When do the charges 3 and −5 bind the state (0,1,0)?

An electron in ℝ³ has H = −½Δ − 3/r_A + 5/r_B in atomic units, with A and B fixed R apart. In ξ = (r_A+r_B)/R and η = (r_B−r_A)/R, that state has axial angular momentum m = 0, no node in ξ and one node in η. We enclose the critical distance R* beyond which its energy E is negative.

Bounds are rounded outwards (lower ones down, upper ones up). Gaps and percentages come from the printed bounds, and the last table's shares are rounded down.

Far apart it is A's n = 2 parabolic state with n₁ = 0 and n₂ = 1, and E ≈ −9/8 + 5/R + 5/R², whose first two terms cancel at R = 40/9. By scaling, a level once bound stays so as R grows. At zero energy, 2r_Ar_B·H splits into X = −∂(ξ²−1)∂ + 2Rξ and Y = −∂(1−η²)∂ − 8Rη. The state is bound exactly when X's lowest eigenvalue α and Y's second β have α + β < 0.
Put κ² = 4R and x = κ(ξ−1). Expand in Laguerre functions, f = e^(−x/2) Σ cₖLₖ(x). X is the diagonal κ(2k+1) + κ²/2 + ¼, plus D†D with D = x d/dx + ½. D†D is a sum of squares, Σ ¼[k·cₖ₋₁ − (k+1)cₖ₊₁]². On series Σ (2l+1)uₗPₗ(η) of Legendre polynomials, Y has the form Σ [(2l+1)(l²+l−8R)uₗ² + 8R(l+1)(uₗ−uₗ₊₁)²]. Dropping squares lowers every eigenvalue, setting coefficients to zero raises it, and the negative pivots of Gaussian elimination count a form's negative eigenvalues. Forms are shown rounded, but their pivots come from the exact ones.

Take κ = 4.4, so R = 4.84, and drop the squares that reach k ≥ 3 or l ≥ 9. X − 14 leaves a tail ≥ 26.7 and
0.33c₀² + 9.13c₁² + 17.93c₂² + 0.25c₁² + 0.25(c₀ − 2c₂)²,
with the pivots 0.580 (c₀), 9.38 (c₁), 18.5 (c₂), so α ≥ 14. Y + 14 leaves a tail ≥ 65.2 and this matrix:
l | diagonal | to l+1 | pivot
0 | 14 | −38.72 | 14.0
1 | 48 | −77.44 | −59.1
2 | 100 | −116.2 | 201
3 | 182 | −154.9 | 115
4 | 306 | −193.6 | 97.5
5 | 484 | −232.3 | 99.5
6 | 728 | −271.0 | 185
7 | 1050 | −309.8 | 654
8 | 1114 | – | 967
With one negative pivot, β ≥ −14, so R* ≥ 4.84.

Take κ = 4.6, so R = 5.29, and zero the coefficients with k ≥ 3 or l ≥ 9. X − 16 leaves the form
−0.57c₀² + 8.63c₁² + 17.83c₂² + 0.25c₁² + 0.25(c₀ − 2c₂)² + 0.25(2c₁)² + 0.25(3c₂)²,
with the pivots −0.320 (c₀), 9.88 (c₁), 21.9 (c₂), so α < 16. Y + 16 leaves this matrix:
l | diagonal | to l+1 | pivot
0 | 16 | −42.32 | 16.0
1 | 54 | −84.64 | −57.9
2 | 110 | −127.0 | 234
3 | 196 | −169.3 | 127
4 | 324 | −211.6 | 98.4
5 | 506 | −253.9 | 50.9
6 | 754 | −296.2 | −512
7 | 1080 | −338.6 | 1251
8 | 1496 | – | 1404
With 2 negative pivots, β < −16, so R* < 5.29.

With R tuned, longer cuts close in on R*:
Laguerre terms | Legendre terms | R* ≥ | R* < | gap/R* | time
2 | 3 | 2.57 | none | – | 3 ms
2 | 5 | 3.94 | 6.31 | 47% | 3 ms
2 | 7 | 4.90 | 5.11 | 4.1% | 4 ms
3 | 9 | 5.0752 | 5.0764 | 0.024% | 5 ms
4 | 11 | 5.07576 | 5.07627 | 0.010% | 6 ms
6 | 11 | 5.0762154 | 5.0762222 | 0.00013% | 7 ms
9 | 11 | 5.07622088 | 5.07622151 | 1.2×10⁻⁵% | 10 ms
The estimate 40/9 was 12% too small.

Past 5.08, separation at E < 0 encloses the energy:
R | E | share of −9/8, at least | large-R series
5.6 | [−0.105, −0.104] | 9.2% | −0.0727
6.6 | [−0.266, −0.265] | 23% | −0.253
8.1 | [−0.436, −0.435] | 38% | −0.432
10 | [−0.576, −0.575] | 51% | −0.575
15 | [−0.770, −0.769] | 68% | −0.769
25 | [−0.917, −0.916] | 81% | −0.917